Weighted clusters for the spin-1/2 Heisenberg model on a 3/8-depleted simple cubic lattice, J = (0.2, 1, 0.4, 1)

Spins 1/2 sit on an infinite simple cubic lattice with 3/8 of its sites removed. Its 3D cell has five sites (A1, A2, B, C1, C2), and B(−1,0,0) is B shifted by (−1,0,0) cells. Each cell's eight bonds form four symmetry classes:
class 1, J₁ = 0.2: A1–B, A1–B(−1,0,0), A2–B, A2–B(−1,0,0) (making one-dimensional strands)
class 2, J₂ = 1: A1–C1, A2–C2 (making dimers)
class 3, J₃ = 0.4: A1–A2(0,−1,0) (making dimers)
class 4, J₄ = 1: C1–C2(0,0,−1) (making dimers)
H = Σ J Sᵢ·Sⱼ counts each bond once, with ħ = 1. Bound the ground-state energy per site, e.

Bounds are rounded outwards (lower ones down, upper ones up). Gaps and percentages come from the printed numbers.

Let c₁, c₂, c₃, c₄ be the means of ⟨S·S⟩ over each class. Then e = 0.16 c₁ + 0.4 c₂ + 0.08 c₃ + 0.2 c₄. Adding angular momenta shows c₂ + c₃ ≥ −1 on a two-arm star (A1, C1, A2(0,−1,0)), c₁ + c₂ ≥ −1 on a two-arm star (A1, B, C1), c₂ + c₄ ≥ −1 on a two-arm star (C1, A1, C2(0,0,−1)) and 2c₁ + c₂ ≥ −5/4 on a three-arm star (A1, B, C1, B(−1,0,0)). Multiplying by 0.08, 0.08, 0.2 and 0.04 and summing gives e ≥ −0.4100.

Any state bounds e from above. These repeat a unit along the given cell vectors, perhaps with commuting or disjoint gates on top, so that interval arithmetic can evaluate them on the infinite lattice.
optimized unit | repeated by | e ≤
ten unentangled spins | (1,0,0) (0,2,0) (0,1,1) | −0.21 + 10⁻⁶
ten spins with 16 commuting gates exp(−iθSᶻSᶻ), one a bond, in local axes | (1,0,0) (0,2,0) (0,1,1) | −0.3254
two 10-site clusters | (2,0,0) (1,−2,0) (0,1,1) | −0.3379
one 10-site cluster joined by two 4-site gates | (1,0,0) (0,2,0) (0,1,1) | −0.3409

For Anderson's cluster bound, spread one cell's total couplings, 0.8 for c₁, 2 for c₂, 0.4 for c₃ and 1 for c₄, over the matching terms in a cluster, to make an operator W. Averaged over its symmetry copies, ⟨W⟩ = 5e in the ground state, so e ≥ λ/5 for its lowest eigenvalue λ. The weights can be tuned, and other terms added with weights that cancel over equivalent places, since neither changes that average. These are five of 38 clusters tried with tuned weights, each the best trade-off of bound and simplicity in its size range, except IV, picked as a weaker contrast:
I, C1 with its two neighbours and five further sites: C1, A1, C2(0,0,−1), A2(0,−1,0), A2(0,0,−1), C2(0,−1,0), B, B(−1,0,0)
II, C1 with its two neighbours and six further sites: C1, A1, C2(0,0,−1), A2(0,−1,0), A2(0,0,−1), B, B(−1,0,0), A2, C2(0,−1,0)
III, a class-3 bond with its six neighbours and four further sites: A1, A2(0,−1,0), C1, C2(0,−1,0), C2(0,0,−1), C1(0,−1,1), A2(0,0,−1), A1(0,−1,1), B, B(−1,0,0), B(0,−1,0), B(−1,−1,0)
IV, a class-3 bond with its six neighbours and four further sites: A1, A2(0,−1,0), C1, C2(0,−1,0), B, B(−1,0,0), B(0,−1,0), B(−1,−1,0), A2, A1(0,−1,0), C2(0,0,−1), C1(0,−1,1)
V, a class-3 bond with its six neighbours and six further sites: A1, A2(0,−1,0), C1, C2(0,−1,0), B, B(−1,0,0), B(0,−1,0), B(−1,−1,0), A2, A1(0,−1,0), C2(0,0,−1), C1(0,−1,1), A2(0,0,−1), A1(0,−1,1)

The table has certified lower bounds on e, with the number of free weights in brackets. The gap is from a row's best bound to the best trial state's energy, relative to that energy's magnitude, 0.3409.
cluster | sites | bonds by class | equal weights | tuned weights | added pair terms | added four-site terms | gap | seconds
I | 8 | 2+3+1+1 | −0.3821 | −0.3540 (2) | −0.3532 (4) | none free | 3.6% | 0.1
II | 9 | 4+3+1+1 | −0.3929 | −0.3540 (3) | −0.3532 (5) | none free | 3.6% | 0.2
III | 12 | 4+4+1+2 | −0.3598 | −0.3520 (1) | −0.3520 (2) | none free | 3.3% | 0.4
IV | 12 | 8+2+1+2 | −0.3851 | −0.3662 (1) | none free | none free | 7.4% | 0.4
V | 14 | 8+4+1+2 | −0.3785 | −0.3517 (2) | −0.3517 (3) | not run | 3.2% | 2
On V, tuned weights close 71% of the gap from −0.3785 and added pair terms none. The 9 sites of II beat the 12 of IV by 0.013.

Number the sites of III from 1 to 12. Each row's terms share its weight evenly.
for | terms | equal weight | mean in a ground state of that W | tuned weight
c₁ | 1–9, 1–10, 2–11, 2–12 | 0.8 | −0.300 | 0.8
c₂ | 1–3, 2–4 | 1 | −0.495 | 1.6
c₂ | 5–7, 6–8 | 1 | −0.629 | 0.4
c₃ | 1–2 | 0.4 | −0.271 | 0.4
c₄ | 3–5, 4–6 | 1 | −0.326 | 1
Equal weights let c₂ be −0.629 on 5–7 but −0.495 on the equivalent 1–3. Tuning gives these two terms the weights 0.20 and 0.80, and both means become −0.553 in a mixture of the tuned W's lowest states. For total Sᶻ = 0, 1, 2, 3, 4, W's lowest levels are −1.7603, −1.7499, −1.7268, −1.5325, −1.2355, and no other sector goes below the least of them. With these rounded weights, interval Cholesky factorization proves W ≥ −1.7603, so e ≥ −0.3521. The table's −0.3520 comes from a separate certificate, with the weights tuned to seven decimals.

The best lower bound is the table's entry for V with tuned weights, whose certificate isn't printed. So −0.3517 ≤ e ≤ −0.3409, which is 0.1309 to 0.1417 below the unentangled state's −0.21. Quantum Monte Carlo on 1280 sites at temperature 1/40 gives an uncertified −0.3449 ± 0.0001, 63% of the way from the lower bound to the upper.
uncertified mean | optimum of cluster V | best trial state | difference × coefficient in e
c₁ | −0.2543 | −0.1738 | 0.0129
c₂ | −0.5560 | −0.5937 | −0.0151
c₃ | −0.1978 | −0.1364 | 0.0049
c₄ | −0.3638 | −0.3235 | 0.0081
The last column adds up to 0.0108, which is cluster V's gap.

Retuning cluster III, without added terms, at other values of J₃ gives these bounds, beside its uncertified means:
J₃ | e ≥ | c₁ | c₂ | c₃ | c₄
−0.2 | −0.3440 | −0.24 | −0.59 | 0.08 | −0.34
0 | −0.3417 | −0.23 | −0.60 | −0.02 | −0.33
0.2 | −0.3455 | −0.25 | −0.58 | −0.13 | −0.34
0.6 | −0.3616 | −0.26 | −0.52 | −0.28 | −0.40
0.8 | −0.3742 | −0.26 | −0.47 | −0.35 | −0.44
1.2 | −0.4077 | −0.23 | −0.38 | −0.48 | −0.52
Used as a trial state at another J₃, the original ground state has energy e + (0.2 c₃)(J₃ − 0.4), which can't be below that row's bound. Since e ≤ −0.3409, J₃ = 0.8 gives c₃ ≥ (−0.3742 + 0.3409)/0.08 ≥ −0.417 and J₃ = 0 gives c₃ ≤ (−0.3417 + 0.3409)/(−0.08) ≤ 0.010.